Proving the ground-state spin of an eight-site piece of the triangular lattice as a hopping varies

The sites, with one orbital each, lie on a triangular grid:

   1
 2   3   4   5
       6   7
         8

The 12 nearest-neighbour bonds are 1–2–3–4–5, 6–7–8, 1–3, 3–6, 4–6, 4–7, 5–7 and 6–8. The Hamiltonian is H = −t Σ hᵢⱼ + U Σ nᵢ↑nᵢ↓, where hᵢⱼ = Σσ (c†ᵢσ cⱼσ + h.c.) hops along a bond. Here t = −1 and U = 8, so energies are in units of |t|.

Let H(λ) be this Hamiltonian with the hopping on 1–3 and 2–3 multiplied by λ. E(S) is the finite model's lowest energy with four electrons and total spin S. Which spin is lowest at each point of 1.2 ≤ λ ≤ 2.4?

Lower bounds are rounded down, intervals where the spin is proved are rounded inwards, and those that contain a crossing outwards. Percentages come from the printed intervals.

Values on a grid prove nothing in between, but each E is a minimum of functions linear in λ, and so is concave. It therefore lies above the chord through any two lower bounds, between their points, and below the straight line ⟨H(λ)⟩ of any one trial state, whose slope is that state's hopping energy on the scaled bonds per unit λ. The lower bounds below come from verified Cholesky factorizations (the numbers of multiplets are 378 for S = 1 and 70 for S = 2; 0.5 s in all), and the lines from the lowest state at each point, rounded upwards.

λ | E(1) ≥ | line above E(1) | E(2) ≥ | line above E(2) | other spins ≥
1.2 | −5.8901 | −4.812 − 0.8982λ | −6.0029 | −4.9576 − 0.871λ | −5.7464
1.5 | −6.1919 | −4.5512 − 1.0937λ | −6.2885 | −4.7511 − 1.0248λ | −6.0954
1.77 | −6.5714 | −3.3617 − 1.8133λ | −6.5793 | −4.5899 − 1.1239λ | −6.4337
1.8 | −6.6261 | −3.3354 − 1.8281λ | −6.6132 | −4.5737 − 1.1329λ | −6.4723
2.4 | −7.8089 | −2.7501 − 2.1078λ | −7.3347 | −4.3191 − 1.2564λ | −7.4272

The lines above E(1) from λ = 1.8 and 2.4 meet at λ ≈ 2.0926, at a height of −7.1609. The nearest rival chord, under E(2), is at −6.9651 there and clears both ends too, so S = 1 on that whole interval. Between λ = 1.77 and 1.8, the chord under E(1) minus the line −4.5899 − 1.1239λ above E(2) goes from 0.007803 to −0.01318, which gives S = 2 from 1.77 up to 1.7811. Between λ = 1.8 and 1.77, the chord under E(2) minus the line −3.3354 − 1.8281λ above E(1) goes from 0.01278 to −0.008163, which gives S = 1 from 1.8 down to 1.7817. The points were chosen one at a time, each near the middle of a long stretch that was still open. Using every interval's chords and the lines from its two ends, they decide this much:

point added | proved | share of the range left open
1.2 and 2.4 | S = 2 on (1.2, 1.35); S = 1 on (1.93, 2.4) | 48%
1.5 | S = 2 on (1.2, 1.62); S = 1 on (1.9, 2.4) | 23%
1.8 | S = 2 on (1.2, 1.758); S = 1 on (1.783, 2.4) | 2.1%
1.77 | S = 2 on (1.2, 1.7811); S = 1 on (1.7817, 2.4) | 0.050%

The quintet and the triplet cross somewhere in 1.7811 ≤ λ ≤ 1.7817. At λ = 1.77 their lines' slopes are −1.1239 and −1.8133, so raising λ favours the triplet.